An exotic atom with one τ⁻, two K⁻ and two μ⁻ around a charge 5

One τ⁻, two K⁻ and two μ⁻, with masses rounded to 17, 14/3 and 1, move in the continuum around a fixed point charge, with Coulomb forces alone: H = Σ (pᵢ²/(2mᵢ) − 5/rᵢ) + Σ 1/rᵢⱼ. The K⁻ are bosons. The μ⁻ are spin-½ fermions. Bound the lowest energy E.

Final and intermediate bounds are rounded outwards (lower ones down, upper ones up). Gaps come from the printed bounds.

1. No repulsion. The 1s orbitals have exponents 85, 70/3 and 5 and energies −425/2, −175/3 and −25/2, so E ≥ −425/2 − 2·(175/3) − 2·(25/2) = −2125/6 ≥ −354.17.

2. Pair projections. By Cauchy–Schwarz, 1/rᵢⱼ is at least 1/⟨rᵢⱼ⟩ times the projector on both being in 1s. For 1s exponents a and b, ⟨r⟩ = 3/(2a) + 3/(2b) − (3a² + 7ab + 3b²)/(2(a + b)³). With lengths in units of 1/5:
τ⁻K⁻: ⟨r⟩ = 3/34 + 3/(28/3) − (3·17² + 7·17·(14/3) + 3·(14/3)²)/(2·(65/3)³) ≤ 0.3366, and 5/0.3366 ≥ 14.854
τ⁻μ⁻: ⟨r⟩ = 3/34 + 3/2 − (3·17² + 7·17 + 3·1²)/(2·18³) ≤ 1.504, and 5/1.504 ≥ 3.324
K⁻K⁻: ⟨r⟩ = 35/(16·(14/3)) ≤ 0.4688, and 5/0.4688 ≥ 10.665
K⁻μ⁻: ⟨r⟩ = 3/(28/3) + 3/2 − (3·(14/3)² + 7·(14/3) + 3·1²)/(2·(17/3)³) ≤ 1.544, and 5/1.544 ≥ 3.238
μ⁻μ⁻: ⟨r⟩ = 35/16 ≤ 2.188, and 5/2.188 ≥ 2.285
Leaving 1s costs at least 159.37 for τ⁻, 43.75 for K⁻ and 9.37 for μ⁻. The projectors commute, so it's enough to list the extra energy by how many of each species stay in 1s:
(1, 2, 2): 2·14.854 + 2·3.324 + 10.665 + 4·3.238 + 2.285 = 62.258
(1, 2, 1): 9.37 + 2·14.854 + 3.324 + 10.665 + 2·3.238 = 59.543
(1, 2, 0): 2·9.37 + 2·14.854 + 10.665 = 59.113
(1, 1, 2): 43.75 + 14.854 + 2·3.324 + 2·3.238 + 2.285 = 74.013
(1, 1, 1): 43.75 + 9.37 + 14.854 + 3.324 + 3.238 = 74.536
(0, 2, 2): 159.37 + 10.665 + 4·3.238 + 2.285 = 185.272
In all other cases the excitations alone cost more than the first row. The least is at (1, 2, 0), so E ≥ −2125/6 + 59.113 ≥ −295.06.

3. A trial state. The orbital e^(−ar) has ⟨p²⟩ = a² and ⟨1/r⟩ = a, and repels e^(−br) by ab(a² + 3ab + b²)/(a + b)³. Use e^(−84r) for τ⁻, e^(−18r) for K⁻ and e^(−2r) for μ⁻, with opposite spins for the two μ⁻.
τ⁻: 84²/34 − 5·84 ≤ −212.47
K⁻: 18²/(28/3) − 5·18 ≤ −55.28
μ⁻: 2²/2 − 5·2 = −8
τ⁻K⁻: ⟨1/r⟩ = 84·18·(84² + 3·84·18 + 18²)/102³ ≤ 16.978
τ⁻μ⁻: ⟨1/r⟩ = 84·2·(84² + 3·84·2 + 2²)/86³ ≤ 1.998
K⁻K⁻: ⟨1/r⟩ = 5·18/8 = 11.25
K⁻μ⁻: ⟨1/r⟩ = 18·2·(18² + 3·18·2 + 2²)/20³ = 1.962
μ⁻μ⁻: ⟨1/r⟩ = 5·2/8 = 1.25
E ≤ −212.47 − 2·55.28 − 2·8 + 2·16.978 + 2·1.998 + 11.25 + 4·1.962 + 1.25 = −280.73.

Result: −295.06 ≤ E ≤ −280.73. The gap is 19.5% of the trial energy's rise above step 1, 73.44. The trial orbitals correspond to charges of about 4.94 for τ⁻, 3.86 for K⁻ and 2.00 for μ⁻. Step 2 is limited by the escape of two μ⁻ from 1s, which saves 3.145 against (1, 2, 2).

Second case. One τ⁻, two K⁻ and two μ⁻, with masses rounded to 17, 14/3 and 1, move in the continuum around a fixed point charge, with Coulomb forces alone: H = Σ (pᵢ²/(2mᵢ) − 12/rᵢ) + Σ 1/rᵢⱼ.

1. No repulsion. The 1s orbitals have exponents 204, 56 and 12 and energies −1224, −336 and −72, so E ≥ −1224 − 2·336 − 2·72 = −2040.

2. Pair projections. With lengths in units of 1/12:
τ⁻K⁻: ⟨r⟩ = 3/34 + 3/(28/3) − (3·17² + 7·17·(14/3) + 3·(14/3)²)/(2·(65/3)³) ≤ 0.3366, and 12/0.3366 ≥ 35.65
τ⁻μ⁻: ⟨r⟩ = 3/34 + 3/2 − (3·17² + 7·17 + 3·1²)/(2·18³) ≤ 1.504, and 12/1.504 ≥ 7.97
K⁻K⁻: ⟨r⟩ = 35/(16·(14/3)) ≤ 0.4688, and 12/0.4688 ≥ 25.59
K⁻μ⁻: ⟨r⟩ = 3/(28/3) + 3/2 − (3·(14/3)² + 7·(14/3) + 3·1²)/(2·(17/3)³) ≤ 1.544, and 12/1.544 ≥ 7.77
μ⁻μ⁻: ⟨r⟩ = 35/16 ≤ 2.188, and 12/2.188 ≥ 5.48
Leaving 1s costs at least 918 for τ⁻, 252 for K⁻ and 54 for μ⁻.
(1, 2, 2): 2·35.65 + 2·7.97 + 25.59 + 4·7.77 + 5.48 = 149.39
(1, 2, 1): 54 + 2·35.65 + 7.97 + 25.59 + 2·7.77 = 174.4
(1, 2, 0): 2·54 + 2·35.65 + 25.59 = 204.89
(1, 1, 2): 252 + 35.65 + 2·7.97 + 2·7.77 + 5.48 = 324.61
(0, 2, 2): 918 + 25.59 + 4·7.77 + 5.48 = 980.15
In all other cases the excitations alone cost more than the first row. The least is at (1, 2, 2), so E ≥ −2040 + 149.39 ≥ −1890.7.

3. A trial state. Use e^(−203r) for τ⁻, e^(−50r) for K⁻ and e^(−9r) for μ⁻, with opposite spins for the two μ⁻.
τ⁻: 203²/34 − 12·203 ≤ −1223.9
K⁻: 50²/(28/3) − 12·50 ≤ −332.1
μ⁻: 9²/2 − 12·9 = −67.5
τ⁻K⁻: ⟨1/r⟩ = 203·50·(203² + 3·203·50 + 50²)/253³ ≤ 46.49
τ⁻μ⁻: ⟨1/r⟩ = 203·9·(203² + 3·203·9 + 9²)/212³ ≤ 8.97
K⁻K⁻: ⟨1/r⟩ = 5·50/8 = 31.25
K⁻μ⁻: ⟨1/r⟩ = 50·9·(50² + 3·50·9 + 9²)/59³ ≤ 8.62
μ⁻μ⁻: ⟨1/r⟩ = 5·9/8 ≤ 5.63
E ≤ −1223.9 − 2·332.1 − 2·67.5 + 2·46.49 + 2·8.97 + 31.25 + 4·8.62 + 5.63 ≤ −1840.8.

Result: −1890.7 ≤ E ≤ −1840.8. The gap is 25.1% of the trial energy's rise above step 1, 199.2. The trial orbitals correspond to charges of about 11.9 for τ⁻, 10.7 for K⁻ and 9.00 for μ⁻.

Third case. One τ⁻, two K⁻ and two μ⁻, with masses rounded to 17, 14/3 and 1, move in the continuum around a fixed point charge, with Coulomb forces alone: H = Σ (pᵢ²/(2mᵢ) − 20/rᵢ) + Σ 1/rᵢⱼ.

1. No repulsion. The 1s orbitals have exponents 340, 280/3 and 20 and energies −3400, −2800/3 and −200, so E ≥ −3400 − 2·(2800/3) − 2·200 = −17000/3 ≥ −5666.7.

2. Pair projections. With lengths in units of 1/20:
τ⁻K⁻: ⟨r⟩ = 3/34 + 3/(28/3) − (3·17² + 7·17·(14/3) + 3·(14/3)²)/(2·(65/3)³) ≤ 0.3366, and 20/0.3366 ≥ 59.41
τ⁻μ⁻: ⟨r⟩ = 3/34 + 3/2 − (3·17² + 7·17 + 3·1²)/(2·18³) ≤ 1.504, and 20/1.504 ≥ 13.29
K⁻K⁻: ⟨r⟩ = 35/(16·(14/3)) ≤ 0.4688, and 20/0.4688 ≥ 42.66
K⁻μ⁻: ⟨r⟩ = 3/(28/3) + 3/2 − (3·(14/3)² + 7·(14/3) + 3·1²)/(2·(17/3)³) ≤ 1.544, and 20/1.544 ≥ 12.95
μ⁻μ⁻: ⟨r⟩ = 35/16 ≤ 2.188, and 20/2.188 ≥ 9.14
Leaving 1s costs at least 2550 for τ⁻, 700 for K⁻ and 150 for μ⁻.
(1, 2, 2): 2·59.41 + 2·13.29 + 42.66 + 4·12.95 + 9.14 = 249
(1, 2, 1): 150 + 2·59.41 + 13.29 + 42.66 + 2·12.95 = 350.67
(1, 1, 2): 700 + 59.41 + 2·13.29 + 2·12.95 + 9.14 = 821.03
(0, 2, 2): 2550 + 42.66 + 4·12.95 + 9.14 = 2653.6
In all other cases the excitations alone cost more than the first row. The least is at (1, 2, 2), so E ≥ −17000/3 + 249 = −16253/3 ≥ −5417.7.

3. A trial state. Use e^(−340r) for τ⁻, e^(−88r) for K⁻ and e^(−17r) for μ⁻, with opposite spins for the two μ⁻.
τ⁻: 340²/34 − 20·340 = −3400
K⁻: 88²/(28/3) − 20·88 ≤ −930.2
μ⁻: 17²/2 − 20·17 = −195.5
τ⁻K⁻: ⟨1/r⟩ = 340·88·(340² + 3·340·88 + 88²)/428³ ≤ 81.33
τ⁻μ⁻: ⟨1/r⟩ = 340·17·(340² + 3·340·17 + 17²)/357³ ≤ 16.93
K⁻K⁻: ⟨1/r⟩ = 5·88/8 = 55
K⁻μ⁻: ⟨1/r⟩ = 88·17·(88² + 3·88·17 + 17²)/105³ ≤ 16.19
μ⁻μ⁻: ⟨1/r⟩ = 5·17/8 ≤ 10.63
E ≤ −3400 − 2·930.2 − 2·195.5 + 2·81.33 + 2·16.93 + 55 + 4·16.19 + 10.63 ≤ −5324.4.

Result: −5417.7 ≤ E ≤ −5324.4. The gap is 27.3% of the trial energy's rise above step 1, 342.3. The trial orbitals correspond to charges of about 20.0 for τ⁻, 18.9 for K⁻ and 17.0 for μ⁻.